A spin-4 Bose gas with collision energies 4, 3, 4, 0, 1: bounds for all particle numbers

N bosons of spin f = 4 share one spatial mode, so each has 9 states. With n_F the number of pairs of total spin F = 0, 2, 4, 6, 8,
H = 4 n₀ + 3 n₂ + 4 n₄ + n₈.
Bound the ground-state energy E_N for every N, and the energy per pair e = lim 2E_N/N².

After allowing for any numerical error, bounds are rounded outwards (lower ones down, upper ones up). Gaps and percentages come from the printed numbers.

The energy per pair is linear in the fractions x_F of pairs with each F, and any condensate bounds it from above. In one Zeeman state the x_F are squared Clebsch–Gordan coefficients, and the energies are about 1 for |4⟩, 0.5333 for |3⟩, 1.690 for |2⟩, 1.760 for |1⟩ and 1.905 for |0⟩. The lowest has x = (0, 0, 0, 7/15, 8/15) and the energy 8/15. Among all superpositions of two Zeeman states, the following have the two lowest interior minima. The state √p |4⟩ + √(1 − p) |1⟩ has p² + (1762/1001) (1 − p)² + (2/5) p(1 − p), which is at most 0.729 at p = 0.661. The state √p |4⟩ + √(1 − p) |2⟩ has p² + (1208/715) (1 − p)² + (14/15) p(1 − p), which is at most 0.839 at p = 0.696. A search over all 9 amplitudes finds nothing below the best of these, so e ≤ 0.534, with x ≈ (0, 0, 0, 0.467, 0.533).

For k = 1, …, 8, the rank-k multipole's square, N + 2 Σ R_k(F) n_F with the 6j symbol R_k(F) = 9{4 4 F; 4 4 k}, isn't negative. So G_k = Σ R_k(F) x_F ≥ −1/(N − 1), which tends to 0. Minimizing over the x_F under such conditions bounds e from below. Start from e ≥ 0 at x₆ = 1, and each time impose the violated one that gains most.
1. G₂ = (1540 x₀ + 883 x₂ − 230 x₄ − 791 x₆ + 784 x₈)/1540 is −0.514 there. Imposing G₂ ≥ 0 gives e ≥ 0.502, at x₆ = 112/225 and x₈ = 113/225. In its place, G₃ (which was −0.15) would give 0.377.
All 8 now hold. As Σ x_F = 1,
4 x₀ + 3 x₂ + 4 x₄ + x₈ = 113/225 + (44/45) G₂ + (63/25) x₀ + (339/175) x₂ + (1913/525) x₄,
so for every N, (113/225) N(N − 1) − (44/45) N ≤ 2E_N ≤ (8/15) N(N − 1).

Unrounded, the best condensate has G₁ ≈ 0.45, G₂ ≈ 0.032, G₃ ≈ 0.064, G₄ ≈ 0.22, G₅ ≈ 0.21, G₆ ≈ 0.10, G₇ ≈ 0.025, G₈ ≈ 0.0026. With its energy rounded up to 0.534, the excess of 0.032 over 0.502 comes from the certificate's terms (multiplier times value in the unrounded state), led by (44/45)·0.0318 for G₂ (97%). The other 3% is rounding.

Any q of the bosons have at least the q-particle ground energy, so that energy per pair also bounds e. It can be taken for the plain H, or after subtracting the best multiples of the G_k.
q | levels | e ≥, plain | e ≥, with G_k | gap | time
2 | 5 | 0.000 | 0.502 | 3.0% | <1 ms
3 | 13 | 0.266 | 0.502 | 3.0% | 30 ms
4 | 33 | 0.355 | 0.502 | 3.0% | 40 ms
6 | 151 | 0.426 | 0.502 | 3.0% | 60 ms
8 | 526 | 0.457 | 0.502 | 3.0% | 0.3 s
Gaps are shares of 8/5 − 0.534, the gain over the mean pair energy. So 0.502 ≤ e ≤ 0.534. With the energy capped at that upper bound, the linear program proves that the optimal condensate has x₀ ≤ 0.013 and a spin per boson, √(20 G₁), of 2.82 to 3.01.

At finite N, the bounds on E_N are:
N | ≥ (same certificate) | ≥ (linear program at this N) | ≤ (diagonalization) | ≤ (condensate)
6 | 4.6 | 4.6 | 6.5 | 8.0
8 | 10.1 | 10.1 | 12.9 | 15.0
9 | 13.6 | 13.6 | 16.9 | 19.2
12 | 27.2 | 27.2 | 32.1 | 35.2
16 | 52.4 | 52.4 | 59.8 | 64.0